From D towards DQG, one inequality at a time: H₃Se⁺, (8e, 7o)

The model geometry is C3v, with these bond lengths in Å: each Se–H 1.48. Angle: H1–Se–H2 93°. H is the Coulomb Hamiltonian of 8 electrons in the 7 natural orbitals of a ¹A′ CASSCF/def2-SVP solution, with 14 inner orbitals (10 a′, 4 a″) kept full. This finite model is defined by its integrals in double precision, and its lower bounds say nothing about the continuum.

Orbitals (Cs labels; main atomic weights):
1 (a′): on Se; Se 4s 82%, H 1s 14%
2 (a′): σ(Se–H); Se 4p 73%, H 1s 26%
3 (a′): σ(Se–H1); Se 4p 53%, H1 1s 29%
4 (a″): σ(Se–H2, Se–H3); Se 4p 53%, H2/H3 1s 44%
5 (a′): σ*(Se–H1); Se 4p 45%, H1 1s 34%
6 (a″): σ*(Se–H2, Se–H3); H2/H3 1s 52%, Se 4p 45%
7 (a′): σ*(Se–H); H 1s 54%, Se 4p 22%

The determinant Φ with occupations |2222000⟩ lies at −2400.9838 hartree. E is H's lowest singlet eigenvalue, in millihartree (mEh) from there, and −E will be called the correlation energy. Starting from the D lower bound, how much does each short violated inequality of type Q or G buy?

Energy bounds are rounded outwards (lower ones down, upper ones up). The gaps and percentages that follow come from the printed numbers.

⟨H⟩ is linear in the one- and two-electron density matrices (the moments), so its minimum under conditions that every state obeys is a lower bound, here certified in interval arithmetic. The minimizing moments are called the optimum. With annihilators a, occupations n = a†a and their total N, ⟨B†B⟩ ≥ 0 for any linear combination B of monomials aa (D), a†a† (Q) or a†a (G). The moments are spin-invariant, and obey the sum rules ⟨X(N − 8)⟩ = ⟨XS_z⟩ = 0 for X = 1 or a†a.

Full CI (260 ¹A′ functions) gives a state Ψ with the leading weights |2222000⟩ 0.953, |2202200⟩ 0.0067, |2220020⟩ 0.0067, |2112101⟩ 0.0044, |2121011⟩ 0.0044, |2211110⟩ 0.0035 and occupations 1.995, 1.976, 1.967, 1.967, 0.036, 0.036, 0.023. Ψ proves E ≤ −57.27 and is numerically exact, so a lower bound's gap to that is its own slack. D gives E ≥ −2996.1, a gap of 5132% of the correlation energy, and DQG gives E ≥ −63.48 (11%, in 0.2 s). Each step below finds a few monomials that expose a violation in the last optimum, imposes the condition on all their combinations (a small block of its matrix), and minimizes again. Progress is given as a share of the way from D to DQG. Moments are uncertified, and those of the D optimum include the occupations 3.340, 0.616, 1.888, 1.888, 0.118, 0.118, 0.032.

Step 1. The optimum violates G on orbitals 1 [on Se] and 3 [σ(Se–H1)]. Take B₁ = a†₃↑a₁↓ and B₂ = a†₁↑a₃↓.
rounded mean of | Ψ | D
B₁†B₁ = n₁↓(1−n₃↑) = n₁↓ − n₁↓n₃↑ | 0.016 | 0.389
B₂†B₂ = (1−n₁↑)n₃↓ = n₃↓ − n₁↑n₃↓ | 0.002 | −0.337
B₁†B₂ = a†₁↓a₃↑a†₁↑a₃↓ = −a†₁↑a†₁↓a₃↓a₃↑ | −0.003 | 2.529
The last column's −0.337 for B₂ is already impossible, and the cross term makes it worse. For B = B₁ − B₂, ⟨B†B⟩ = 0.389 − 0.337 − 2×2.529 = −5.006, against 0.024 in Ψ. Then E ≥ −2895.5, up by 100.6, and 3.4% of the way.

Step 2. The optimum violates G on orbitals 1 [on Se] and 4 [σ(Se–H2, Se–H3)]. Take B₁ = a†₁↑a₄↓ and B₂ = a†₄↑a₁↓.
rounded mean of | Ψ | after step 1
B₁†B₁ = (1−n₁↑)n₄↓ = n₄↓ − n₁↑n₄↓ | 0.002 | −0.699
B₂†B₂ = n₁↓(1−n₄↑) = n₁↓ − n₁↓n₄↑ | 0.016 | −0.778
B₁†B₂ = a†₄↓a₁↑a†₄↑a₁↓ = −a†₄↑a†₄↓a₁↓a₁↑ | −0.003 | 3.532
The last column's −0.778 for B₂ is already impossible, and the cross term makes it worse. For B = B₁ − B₂, ⟨B†B⟩ = −0.699 − 0.778 − 2×3.532 = −8.541, against 0.024 in Ψ. Then E ≥ −2370.3, up by 525.2, and 21% of the way.

Step 3. The optimum violates G on orbitals 1 [on Se] and 2 [σ(Se–H)]. Take B₁ = a†₂↑a₁↓ and B₂ = a†₁↑a₂↓.
rounded mean of | Ψ | after step 2
B₁†B₁ = n₁↓(1−n₂↑) = n₁↓ − n₁↓n₂↑ | 0.012 | −0.526
B₂†B₂ = (1−n₁↑)n₂↓ = n₂↓ − n₁↑n₂↓ | 0.002 | −0.910
B₁†B₂ = a†₁↓a₂↑a†₁↑a₂↓ = −a†₁↑a†₁↓a₂↓a₂↑ | −0.002 | 2.723
The last column's −0.910 for B₂ is already impossible, and the cross term makes it worse. For B = B₁ − B₂, ⟨B†B⟩ = −0.526 − 0.910 − 2×2.723 = −6.882, against 0.018 in Ψ. Then E ≥ −2153.5, up by 216.8, and 29% of the way.

Step 4. The optimum violates G on orbital 1 [on Se]. For B = a†₁↑a₁↓, B†B = (1−n₁↑)n₁↓ = n₁↓ − n₁↑n₁↓ has the mean 0.001 in Ψ, but −1.012 in that optimum. Then E ≥ −2075.4, up by 78.1, and 31% of the way.

Step 5. The optimum violates G on orbitals 3 [σ(Se–H1)] and 4 [σ(Se–H2, Se–H3)]. Take B₁ = a†₄↑a₄↓ and B₂ = a†₃↑a₃↓.
rounded mean of | Ψ | after step 4
B₁†B₁ = (1−n₄↑)n₄↓ = n₄↓ − n₄↑n₄↓ | 0.007 | −0.258
B₂†B₂ = (1−n₃↑)n₃↓ = n₃↓ − n₃↑n₃↓ | 0.007 | −0.258
B₁†B₂ = a†₄↓a₄↑a†₃↑a₃↓ = a†₃↑a†₄↓a₄↑a₃↓ | −0.003 | −0.769
The last column's −0.258 for B₁ is already impossible, and the cross term makes it worse. For B = B₁ + B₂, ⟨B†B⟩ = −0.258 − 0.258 − 2×0.769 = −2.054, against 0.008 in Ψ. Then E ≥ −1902.1, up by 173.3, and 37% of the way.

Step 6. The optimum violates G on orbitals 3 [σ(Se–H1)] and 4 [σ(Se–H2, Se–H3)]. Take B₁ = a†₄↑a₃↓ and B₂ = a†₃↑a₄↓.
rounded mean of | Ψ | after step 5
B₁†B₁ = n₃↓(1−n₄↑) = n₃↓ − n₃↓n₄↑ | 0.013 | −0.221
B₂†B₂ = (1−n₃↑)n₄↓ = n₄↓ − n₃↑n₄↓ | 0.013 | −0.221
B₁†B₂ = a†₃↓a₄↑a†₃↑a₄↓ = −a†₃↑a†₃↓a₄↓a₄↑ | −0.004 | 0.670
The last column's −0.221 for B₁ is already impossible, and the cross term makes it worse. For B = B₁ − B₂, ⟨B†B⟩ = −0.221 − 0.221 − 2×0.670 = −1.782, against 0.034 in Ψ. Then E ≥ −1882.2, up by 19.9, and 38% of the way.

Step 7. The optimum violates G on orbitals 1 [on Se], 2 [σ(Se–H)], 3 [σ(Se–H1)] and 5 [σ*(Se–H1)]. Take B₁ = a†₃↑a₅↓ and B₂ = a†₁↑a₂↓.
rounded mean of | Ψ | after step 6
B₁†B₁ = (1−n₃↑)n₅↓ = n₅↓ − n₃↑n₅↓ | 0.010 | 0.036
B₂†B₂ = (1−n₁↑)n₂↓ = n₂↓ − n₁↑n₂↓ | 0.002 | 0.001
B₁†B₂ = a†₅↓a₃↑a†₁↑a₂↓ = a†₁↑a†₅↓a₃↑a₂↓ | 0.000 | 0.533
In the last column the cross term's size exceeds the Cauchy–Schwarz limit √(0.036×0.001) = 0.006. For B = B₁ − B₂, ⟨B†B⟩ = 0.036 + 0.001 − 2×0.533 = −1.029, against 0.012 in Ψ. Then E ≥ −1867.2, up by 15.0, and 38% of the way.

Step 8. The optimum violates G on orbitals 1 [on Se], 2 [σ(Se–H)], 4 [σ(Se–H2, Se–H3)] and 6 [σ*(Se–H2, Se–H3)]. Take B₁ = a†₄↑a₆↓ and B₂ = a†₁↑a₂↓.
rounded mean of | Ψ | after step 7
B₁†B₁ = (1−n₄↑)n₆↓ = n₆↓ − n₄↑n₆↓ | 0.010 | 0.094
B₂†B₂ = (1−n₁↑)n₂↓ = n₂↓ − n₁↑n₂↓ | 0.002 | 0.003
B₁†B₂ = a†₆↓a₄↑a†₁↑a₂↓ = a†₁↑a†₆↓a₄↑a₂↓ | 0.000 | 0.901
In the last column the cross term's size exceeds the Cauchy–Schwarz limit √(0.094×0.003) = 0.017. For B = B₁ − B₂, ⟨B†B⟩ = 0.094 + 0.003 − 2×0.901 = −1.705, against 0.012 in Ψ. Then E ≥ −1766.5, up by 100.7, and 42% of the way.

Step 9. The optimum violates G on orbitals 1 [on Se], 3 [σ(Se–H1)] and 4 [σ(Se–H2, Se–H3)]. Take B₁ = a†₄↓a₃↓ and B₂ = a†₄↑a₁↑.
rounded mean of | Ψ | after step 8
B₁†B₁ = n₃↓(1−n₄↓) = n₃↓ − n₃↓n₄↓ | 0.016 | 0.028
B₂†B₂ = n₁↑(1−n₄↑) = n₁↑ − n₁↑n₄↑ | 0.016 | −0.167
B₁†B₂ = a†₃↓a₄↓a†₄↑a₁↑ = −a†₃↓a†₄↑a₄↓a₁↑ | 0.000 | −0.505
The last column's −0.167 for B₂ is already impossible, and the cross term makes it worse. For B = B₁ + B₂, ⟨B†B⟩ = 0.028 − 0.167 − 2×0.505 = −1.149, against 0.032 in Ψ. Then E ≥ −1758.1, up by 8.4, and 42% of the way.

Step 10. The optimum violates G on orbitals 1 [on Se], 3 [σ(Se–H1)] and 4 [σ(Se–H2, Se–H3)]. Take B₁ = a†₁↑a₄↓ and B₂ = a†₃↑a₄↓.
rounded mean of | Ψ | after step 9
B₁†B₁ = (1−n₁↑)n₄↓ = n₄↓ − n₁↑n₄↓ | 0.002 | 0.021
B₂†B₂ = (1−n₃↑)n₄↓ = n₄↓ − n₃↑n₄↓ | 0.013 | 0.015
B₁†B₂ = −n₄↓a†₃↑a₁↑ | 0.000 | 0.777
In the last column the cross term's size exceeds the Cauchy–Schwarz limit √(0.021×0.015) = 0.018. For B = B₁ − B₂, ⟨B†B⟩ = 0.021 + 0.015 − 2×0.777 = −1.518, against 0.015 in Ψ. Then E ≥ −1741.5, up by 16.6, and 43% of the way.

Some later steps, taken in the same way:
step | type | the block's lowest eigenvalue | E ≥ | of the way | gap over −E
15 | G | −0.59 | −1466.9 | 52% | 2461%
20 | G | −0.38 | −1372.3 | 55% | 2296%
30 | G | −0.36 | −1045.8 | 67% | 1726%
40 | Q | −0.27 | −882.4 | 72% | 1441%

At step 10, withdrawing the block of step 1, 2, 3, 4, 5, 6, 7, 8, 9 or 10 would cost 634.3, 105.5, 13.7, 168.6, 283.7, 31.5, 114.9, 114.1, 22.7 or 16.6 mEh. After step 40, the whole matrices still have an eigenvalue of −0.83 in Q and −2.3 in G.